Two atoms in a one-dimensional trap with a point barrier

Atoms A and B of masses 1 and 3 move on a continuous line, each in a harmonic trap with ħ = ω = 1, at whose centre sits a fixed point barrier C. Pairs repel by gδ(x − x′), with g(AB) = 0.5, g(AC) = 10 and g(BC) = 10. E is the third level of even parity.

Bounds are rounded outwards (lower ones down, upper ones up). Gaps come from the printed numbers.

In mass-scaled coordinates this is a plane oscillator, where a pair of reduced mass μ makes a δ line of strength γ = g√μ: 0.5√(3/4) = 0.43301 for AB, 10√1 = 10.000 for AC and 10√3 = 17.321 for BC. Each ordering fills a wedge of angle φ, with cos²φ = (3/4) × 1/1² = 3/4 (30.00°) for BAC, cos²φ = (3/4) × 3/3² = 1/4 (60.00°) for ABC and φ = 90° for ACB. Free levels are 1, 3, 3, 3, 5, 5, 5, 5, …, and hard cores on all three pairs give 3 + 180°/90.00° in ACB, so 3 ≤ E ≤ 5.

In the free states with (2, 0), (1, 1) and (0, 2) quanta along and across AB, √π V = 0.43301 × [[1, 0, 0], [0, 0, 0], [0, 0, 1/2]] + 10.000 × [[19/32, 0.3827, 9/32], [0.3827, 9/16, −0.0765], [9/32, −0.0765, 11/32]] + 17.321 × [[11/32, 0.0765, 9/32], [0.0765, 9/16, −0.3827], [9/32, −0.3827, 19/32]] ≈ [[12.325, 5.152, 7.684], [5.152, 15.368, −7.394], [7.684, −7.394, 13.938]], with eigenvalues 0.243, 18.914 and 22.474, so first order estimates 3 + 18.914/√π = 13.671, beyond even the hard-core value.

Weinstein weakens each line by letting it act on only n Hermite modes. With G their free resolvent, each negative eigenvalue of 1/γ + G(ε) is a level lifted above ε. Take ε = 3.59 and the mode exp(−x²/2), which leaves 3.09 for the motion across. On one line G = Γ(−1.295)/2Γ(−0.795) = −0.30016. Between lines √π G = Σⱼ C(2j, j) 4⁻ʲ cos²ʲφ/(2j + 1 − ε):
AB and AC: −1/2.59 − (3/8)/0.59 + (27/128)/1.41 + (135/1024)/3.41 + 0.0865/5.41 + …, so the whole series gives G = −0.45068
AB and BC: −1/2.59 − (1/8)/0.59 + (3/128)/1.41 + (5/1024)/3.41 + 0.00107/5.41 + …, so G = −0.32705
AC and BC: −1/2.59, so G = −0.21783.
On AB, AC and BC, 1/γ + G = [[2.30940 − 0.30016, −0.45068, −0.32705], [−0.45068, 0.10000 − 0.30016, −0.21783], [−0.32705, −0.21783, 0.05774 − 0.30016]], with eigenvalues −0.557, −0.0072 and 2.13. Of four free levels under 3.59, two can stay, so E ≥ 3.59. At 3.64, [[2.058, −0.415, −0.313], [−0.415, −0.152, −0.214], [−0.313, −0.214, −0.194]] lifts one of four, too few.

Rayleigh–Ritz with polynomials in each wedge's polar coordinates gives upper bounds. Gaps are relative to the shift from 3, about 1.83.
n | trial functions | lower | upper | gap | time
1 | hard cores | 3.59 | 5.00 | 77% | 0.12 s
2 | hard cores | 4.34 | 5.00 | 36% | 0.15 s
4 | 61 | 4.813 | 4.828 | 0.82% | 0.19 s
8 | 127 | 4.8256 | 4.8273 | 0.093% | 0.33 s
16 | 271 | 4.82688 | 4.82724 | 0.020% | 0.78 s
32 | 433 | 4.827141 | 4.827234 | 0.0051% | 1.8 s
So 4.827141 ≤ E ≤ 4.827234. Eight modes give 4.771 without AB (whose trial ⟨V⟩ is 0.032), 3.926 without AC (whose trial ⟨V⟩ is 0.141) and 3.896 without BC (whose trial ⟨V⟩ is 0.056).

The same methods enclose the other low levels of this symmetry.
level | free | bounds (lower at n = 8) | all cores hard
lowest | 1 | [2.8884, 2.8896] | 1 + 180°/90.00° ≈ 3.000 in ACB
second | 3 | [3.17727, 3.17751] | 1 + 180°/60.00° ≈ 4.000 in ABC
fourth | 3 | [4.8606, 4.8634] | 1 + 360°/90.00° ≈ 5.000 in ACB
fifth | 5 | [5.10385, 5.10399] | 3 + 180°/60.00° ≈ 6.000 in ABC
sixth | 5 | [5.18520, 5.18567] | 1 + 180°/30.00° ≈ 7.000 in BAC

Scaling all couplings:
g(AB), g(AC), g(BC) | lower at n = 16 | upper
0.05, 1, 1 | 3.797645 | 3.797671
0.25, 5, 5 | 4.60954 | 4.60994
1, 20, 20 | 4.93141 | 4.93169
5, 100, 100 | 4.98795 | 4.98821